Delsarte–Yudin and Cohn–Woo three-point bounds for 66 particles on the sphere S¹¹ with the Riesz repulsion 1/r⁸

N = 66 classical particles lie on the unit sphere in ℝ¹², and r is the chord between two. The energy E sums 1/r⁸ over all 2145 pairs, and E₀ is its minimum.

Bounds are rounded outwards (lower ones down, upper ones up). The percentages that pairs and triples leave or close come from the printed bounds.

With t = x·y = 1 − r²/2, a pair has f(t) = 1/(2 − 2t)⁴. The zonal polynomials of S¹¹ are P₁ = t, P₂ = (12t² − 1)/11, P₃ = (14t³ − 3t)/11, P₄ = (224t⁴ − 84t² + 3)/143, … By the addition theorem, each structure factor S_k = 1 + (1/33) Σ_pairs P_k(t) is a sum of squares. For h = Σ c_k P_k,
E = 2178 c₀ − 33 h(1) + Σ_pairs (f − h) + 33 Σ_(k≥1) c_k S_k,
so E₀ ≥ 2178 c₀ − 33 h(1) if h ≤ f and c₁, c₂, … ≥ 0.

Where should h touch f? The uniform moments are ⟨t^j⟩ = 0, 1/12, 0, 1/56, … If S₁ to S_m vanished, a particle's 65 partners would have Σ t^j = 66⟨t^j⟩ − 1 = −1, 9/2, −1, 5/28, … up to j = m. Rule m, the Gauss or Radau quadrature for these sums, puts w partners at each root t of a polynomial. As f's derivatives are nonnegative, its Hermite interpolant there is an h ≤ f. Each has c_k ≥ 0, and proves E₀ ≥ 33 Σ w f. The last column is the rule's own 1 + Σ w P_(m+1)(t), which no real configuration can make negative. All entries are calculated from the unrounded t and w.
m | polynomial | t (w) | f(t) | lower bound | S_(m+1)
1 | 65t + 1 | −0.015 (65) | 0.05880 | 126.1 | −4.9
2 | (t + 1)(128t − 7) | −1 (4.32), 0.055 (60.68) | 0.003906, 0.07827 | 157.2 | −4.2
3 | 106t² + 22t − 7 | −0.381 (22.13), 0.173 (42.87) | 0.01719, 0.1339 | 201.89 | 0.51
At m = 4 the rule needs w = −0.72 at t = −1. Rule 3 has S₅ = 1.7, S₆ = 1.2, S₇ = 0.68, S₈ = 0.93, S₉ = 1.1, and nothing negative up to k = 16, so by duality those degrees add nothing.

For an explicit h of degree 3, round the nodes to −0.4, −0.4, 0.15, 0.15 (doubled where h is tangent). Calculated unrounded and shown to 5 decimals, f's divided differences are
order 0: 0.01627, 0.01627, 0.11973, 0.11973
order 1: 0.04648, 0.18811, 0.56344
order 2: 0.2575, 0.68241
order 3: 0.77256
h = 0.01627 + 0.04648(t + 0.4) + 0.2575(t + 0.4)² + 0.77256(t + 0.4)²(t − 0.15)
= 0.05752 + 0.28339t + 0.75967t² + 0.77256t³
= 0.12083 + 0.44894 P₁ + 0.69636 P₂ + 0.60701 P₃.
Here f − h = (t + 0.4)²(t − 0.15)² f⁽⁴⁾(ξ)/24 ≥ 0, h(1) = 1.8731 and E₀ ≥ 201.3.

Could real particles follow rule 3? Call its shells A, B. The polynomials ℓ_a = Σ ℓ_ak P_k that are 1 on shell a and 0 on the others are 0.3128 − 1.8041 P₁, 0.6872 + 1.8041 P₁. Sums of their products would be uniform averages, so a pair in shell c, at t, would carry 66 Σ ℓ_ak ℓ_bk P_k(t)/n_k − ℓ_a(1)δ_bc − ℓ_b(1)δ_ac triangles with the other sides a and b, where n_k = 1, 12 counts harmonics. The table uses the unrounded t and ℓ.
ab on c | Gram determinant | count
AA on A | 0.454 | 2.62
AB on A | 0.73 | 18.514
BB on A | 0.772 | 24.351
AA on B | 0.73 | 9.56
AB on B | 0.772 | 12.574
BB on B | 0.92 | 29.291
The counts aren't all integers. About one particle, each of its B partners would see others at azimuthal cosines −0.424 (×12.574), 0.148 (×29.291), so (from the unrounded values) their structure factors on S¹⁰ would start 0, 0, 0.18, 0.84, 1.59, 1.05.

For three distinct particles x, y, z let u = x·y, v = x·z, p = y·z − uv and q = (1 − u²)(1 − v²). The zonal polynomials of the azimuths about x become Q₀ = 1, Q₁ = p, Q₂ = (11p² − q)/10, Q₃ = (13p³ − 3pq)/10, Q₄ = (65p⁴ − 26p²q + q²)/40, Q₅ = (17p⁵ − 10p³q + pq²)/8, … Averaged over triples, M_k[i, j] = 64⟨u^i v^j Q_k⟩ + ⟨u^(i+j) (1 − u²)^k⟩ is positive semidefinite, by the same addition theorem, and the Gram determinant requires q ≥ p². A semidefinite program adds this up to total degree D, and interval arithmetic verifies its bound.
D | moments | nearest shells t (w) with w > 0.06, uncertified | lower bound | seconds
6 | 22 | −0.38 (22.1), 0.17 (42.9) | no gain | 0.3
8 | 40 | −0.38 (22.1), 0.17 (42.9) | no gain | 0.5
10 | 66 | −0.38 (22.1), 0.17 (42.9) | no gain | 0.95
12 | 101 | −0.38 (22.1), 0.17 (42.9) | no gain | 2.4

The best of 1000 numerical descents has, numerically, 3 kinds of site (36 + 18 + 12), with t from −0.5 to 0.258. Its verified energy gives 201.89 ≤ E₀ ≤ 206.22. Pairs alone leave 2.1% of the upper bound. Triples close 0% of that at D = 6, 0% at D = 8, 0% at D = 10 and 0% at D = 12, leaving 2.1%.